The Hartree–Fock weight in uracil, from energy moments

Uracil, C₄H₄N₂O₂, is the planar ring NH–C(O)–NH–C(O)–CH–CH, numbered 1 to 6 in that order, with O7 on C2 and O8 on C4. The ring atoms lie on a circle in the yz plane, with z pointing from its centre to N1 and numbers increasing from +z towards +y, and outside bonds are radial. It has N1–C2 = 1.39, C2–N3 = 1.39, N3–C4 = 1.40, C4–C5 = 1.47, C5–C6 = 1.36, C6–N1 = 1.37, C2–O7 = 1.22, C4–O8 = 1.22, N–H = 1.01 and C–H = 1.09 Å. Ĥ is the Coulomb Hamiltonian of 10 π electrons (48 more are frozen) in 8 orbitals: π₁² π₂² π₃² π₄² π₅² of Hartree–Fock (RHF) in cc-pVDZ, and the 3 virtual π combinations closest to the STO-3G space. Its rounded integrals define a finite-basis problem, not the continuum one. Energies are in mEh, with totals counted from E(RHF) = −412.495 Eh. The Fock levels are π₁ −660 (25% on C2), π₂ −562 (30% on O8), π₃ −518 (25% on O7), π₄ −424 (44% on N3), π₅ −358 (44% on C5), π₆ 184 (41% on C6), π₇ 247 (48% on C2) and π₈ 386 (28% on C4). Percentages are uncertified weights of orbitals on atoms and, below, of vectors in excitations i → a of the RHF determinant (only the largest are listed).

ψ is the lowest of 1176 ¹A′ states (in Cs), with energy E₀. Bound w = |⟨Φ|ψ⟩|², for the RHF determinant Φ, from its Lanczos coefficients a_k (diagonal) and b_k, which encode its energy moments, and a sharp floor under the second level. Bounds are rounded outwards. Widths are taken from the printed bounds; other table entries, intermediate steps and diagnostics use unrounded values.

As exceptions, (V/D)², the share of the variance and the share of the slack come from the printed numbers.

The second ¹A′ level (78% π₅ → π₆), rounded down, is β = 251. A verified Cholesky factorization of Ĥ − β plus a rank-one term proves that only ψ lies below it (this step needs the whole matrix, and is not timed below). So w is Φ's whole weight below 251. These are the heaviest excitations in ψ, each with the norm V and mean energy D of its part of ĤΦ, and the first-order weight (V/D)² (all uncertified):
excitation | coupling V | energy D | (V/D)² | weight in ψ
π₅² → π₆² | 62 | 660 | 0.0088 | 0.0082
π₅² → π₆ π₈ | 46 | 950 | 0.0023 | 0.0043
π₃ π₅ → π₆² | 35 | 901 | 0.0015 | 0.0025
π₃ π₅ → π₆ π₈ | 36 | 1175 | 0.00094 | 0.0025
π₄² → π₆ π₈ | 44 | 1276 | 0.0012 | 0.0021

Their V² make up 17% of the variance, b₁² = 248.68². With a₁ = 0, Cantelli's inequality gives w ≥ 251²/(251² + 248.68²) ≈ 0.504. Next, a₂ = 1017.06, so the Ritz values are 508.53 ∓ √(508.53² + 248.68²) = −57.55 and 1074.61. As E₀ is below the first, averaging (Ĥ − 1074.61)² in Φ gives w ≤ (248.68² + 1074.61²)/1132.16² ≈ 0.950 (Gauss). For the other side, the pivots of the Lanczos matrix minus β start from d₁ = −251, with d₂ = 1017.06 − 251 + 248.68²/251 = 1012.4. Closing the chain with a* = β + b₂²/d₂ = 251 + 412.66²/1012.4 = 419.2 makes β an eigenvalue, with the levels −81.5, 251 and 1266.8 (Gauss–Radau) and the lowest eigenvector (1, −0.3279, 0.2702). No spectrum with these moments has less weight below β (Chebyshev–Markov–Stieltjes), so w ≥ 1/(1 + 0.3279² + 0.2702²) ≈ 0.847.

Repeating this for 9 steps (15 ms to find a_k and b_k), the lowest levels also enclose E₀ (Lehmann, Ritz). The last column uses the uncertified w = 0.92515:
k | a_k | b_k | d_k | a* | E₀ ≥ | E₀ ≤ | w ≥ | w ≤ | width/(1 − w)
1 | 0 | 249 | −251 | 5 | −246.4 | 0 | 0.504 | 1 | 6.6
2 | 1017 | 413 | 1012 | 419 | −81.6 | −57.5 | 0.847 | 0.950 | 1.4
3 | 1558 | 724 | 1139 | 711 | −68.3 | −63.3 | 0.907 | 0.936 | 0.39
4 | 1672 | 852 | 961 | 1006 | −66.3 | −64.8 | 0.919 | 0.930 | 0.15
5 | 2174 | 954 | 1168 | 1031 | −65.77 | −65.33 | 0.9233 | 0.9270 | 0.049
6 | 2128 | 1010 | 1097 | 1181 | −65.63 | −65.48 | 0.9245 | 0.9260 | 0.020
7 | 2302 | 1128 | 1121 | 1387 | −65.584 | −65.533 | 0.92493 | 0.92552 | 0.0079
8 | 2389 | 1053 | 1003 | 1358 | −65.572 | −65.554 | 0.92506 | 0.92530 | 0.0032
9 | 2461 | 1125 | 1103 | 1398 | −65.5677 | −65.5615 | 0.925119 | 0.925210 | 0.0012

At k = 3, 63% of the slack is in the lower bound, whose spectrum puts 0.043 at 251. The true second level has 0.0033, and the heaviest excited levels have 0.0061 at 404 (48% π₃ → π₆), 0.0041 at 471 (53% π₂ → π₇) and 0.0070 at 1072 (9.2% π₁ π₄ → π₇²), uncertified. Lowering β to 93 or −2 would leave w ≥ 0.851 or 0.603. Knowing E₀ = −65.57 would give Eckart's w ≥ 251/316.57 ≈ 0.792, and Gordon's w ≤ 1/(1 + (65.57/248.68)²) < 0.936, and then [0.912, 0.929] at k = 2, [0.9225, 0.9261] at k = 3 and [0.9244, 0.9255] at k = 4.